The C3–O5 spin correlation in acrylamide from energy bounds alone

Acrylamide, C₃H₅NO, is the planar all-trans zigzag CH₂–CH–C(O)–NH₂, numbered 1 to 4 in that order, with O5 on C3. Its chain bonds lie in the yz plane at ±30° to +y, with the even atoms towards +z, and all its angles are 120°. It has C1–C2 = 1.34, C2–C3 = 1.50, C3–N4 = 1.36, C3–O5 = 1.22, C–H = 1.09 and N–H = 1.01 Å. Ĥ is the Coulomb Hamiltonian of 6 π electrons (32 more are frozen) in 5 orbitals: π₁² π₂² π₃² of Hartree–Fock (RHF) in cc-pVDZ, and the 2 virtual π combinations closest to the STO-3G space. Its rounded integrals define a finite-basis problem, not the continuum one. Energies are in mEh, with totals counted from E(RHF) = −245.842 Eh. The Fock levels are π₁ −569 (37% on C3), π₂ −407 (61% on N4), π₃ −381 (41% on C2), π₄ 209 (40% on C1) and π₅ 380 (39% on C3). Percentages are uncertified weights of orbitals on atoms and, below, of vectors in excitations i → a of the RHF determinant (only the largest are listed).

ψ is the lowest of 50 ¹A′ states (in Cs), and A is the C3–O5 spin correlation, the scalar product of the π spins on the two atoms. Operators are projected on these states. Atomic orbitals are the valence STO-3G functions, projected on the active orbitals and Löwdin-orthogonalized. Enclose ⟨A⟩ in ψ from the concavity of the lowest energy of Ĥ + λA, using a sharp floor under the second level and these trial states, found anew at each λ in fixed orbitals: Ritz vectors in the Hartree–Fock determinant's Krylov spaces. Bounds are rounded outwards. Widths are taken from the printed bounds; other table entries, intermediate steps and diagnostics use unrounded values.

As exceptions, the worked example's bounds on ⟨A⟩, its δ, each λ* and ratios quoted in the text come from the printed numbers. The Ritz bound U is rounded up, and Temple's L down.

The RHF value is −0.229. A's spectrum lies between A₋ = −0.75 and A₊ = 0.25. With ψ as a trial state, the lowest ¹A′ level of Ĥ + λ(A + 0.23) obeys E₀(λ) ≤ E₀(0) + λ(⟨A⟩ + 0.23). So ⟨A⟩ is enclosed by a Ritz bound U ≥ E₀(0) and Temple's L = E − σ²/(β − E) ≤ E₀(±λ), where E and σ are a trial state's mean energy and spread. β is the second level (at λ = 0, 51% π₂ → π₄) rounded down, and is proved by an untimed Cholesky factorization after lifting the lowest state. λ is in mEh.

Krylov 4 (4 functions) has U = −45.464. At λ = 50, L = −50.0077 − 15.054²/(320 + 50.0077) ≈ −50.621, so ⟨A⟩ ≥ −0.23 + (−50.621 + 45.464)/50 ≈ −0.334. At λ = −50, L = −42.1283 − 11.085²/(310 + 42.1283) ≈ −42.478, so ⟨A⟩ ≤ −0.23 + (−45.464 + 42.478)/50 ≈ −0.289.
λ | E | σ | β | L | ⟨A⟩
−200 | −38.896 | 12.4 | 276 | −39.382 | ≤ −0.260
−100 | −39.953 | 10.5 | 301 | −40.277 | ≤ −0.281
−50 | −42.128 | 11.1 | 310 | −42.478 | ≤ −0.289
−20 | −43.988 | 12.0 | 314 | −44.389 | ≤ −0.283
−10 | −44.702 | 12.4 | 315 | −45.127 | ≤ −0.263
0 | −45.464 | 12.8 | 316 | −45.915 | –
10 | −46.275 | 13.2 | 317 | −46.754 | ≥ −0.359
20 | −47.135 | 13.6 | 318 | −47.644 | ≥ −0.339
50 | −50.008 | 15.1 | 320 | −50.621 | ≥ −0.334
100 | −55.792 | 17.5 | 323 | −56.600 | ≥ −0.342
200 | −71.119 | 21.6 | 325 | −72.301 | ≥ −0.365

Summed over excited states, the uncertified curvature −E₀″(0) is χ = 2×0.168²/362 (51% π₂ → π₄) + 2×0.186²/453 (22% π₂ → π₅) + 2×0.107²/523 (44% π₁ → π₄) + 2×0.139²/1066 (21% π₁² → π₄²) + … ≈ 0.000494. If the uncertainty δ = U − L(0) = 0.451 and χ stayed constant, ±λ would give a width of 2δ/λ + χλ, which is least, 0.042, at λ* = √(0.902/0.000494) ≈ 43. Of the actual 0.045, rounding aside, about 57% comes from curvature, 23% from the errors of L and the rest from the error of U. Upper bounds E cannot replace L: doing so at λ = ±2 would claim [−0.30914, −0.30817], and miss the true −0.31010.

For each trial space, trying round λ in a range set by λ*, the excitation gap and A's spread, and with the width in units of 0.0814, the distance from RHF's −0.2287 to the uncertified true −0.3101:
trial | dimension | ms each | δ | λ* | best λ tried | lower | upper | width
RHF | 1 | <0.1 | 120 | 700 | ±500 | A₋ | 0.3 | 13
Krylov 2 | 2 | 0.2 | 14 | 240 | ±200 | −0.46 | −0.19 | 3.3
Krylov 4 | 4 | 0.3 | 0.45 | 43 | ±50 | −0.334 | −0.289 | 0.55
Krylov 6 | 6 | 0.4 | 0.039 | 13 | ±10 | −0.317 | −0.303 | 0.17
Krylov 8 | 8 | 0.4 | 0.0013 | 2.3 | ±2 | −0.3113 | −0.3089 | 0.029

From Krylov 4 to Krylov 8, δ shrinks 350-fold and the width 19-fold. The RHF value, −0.22867, is first excluded by Krylov 4, and Krylov 8 proves that correlation in this space lowers ⟨A⟩ by 0.0802 to 0.0827. ⟨A⟩ is negative, as Krylov 2 is the first to prove. Since separable states of two orbitals cannot go below −1/4, these two are entangled.

Varying C3–N4, with new orbitals, Krylov 8 gives:
C3–N4 | RHF value | β − U | δ | λ | lower | upper
1.20 Å | −0.195 | 371 | 0.0013 | ±2 | −0.2514 | −0.2491
1.36 Å | −0.229 | 362 | 0.0013 | ±2 | −0.3113 | −0.3089
1.50 Å | −0.251 | 356 | 0.0012 | ±2 | −0.3509 | −0.3485
1.60 Å | −0.262 | 352 | 0.0012 | ±2 | −0.3715 | −0.3692

So ⟨A⟩ falls at each step from 1.20 Å to 1.60 Å.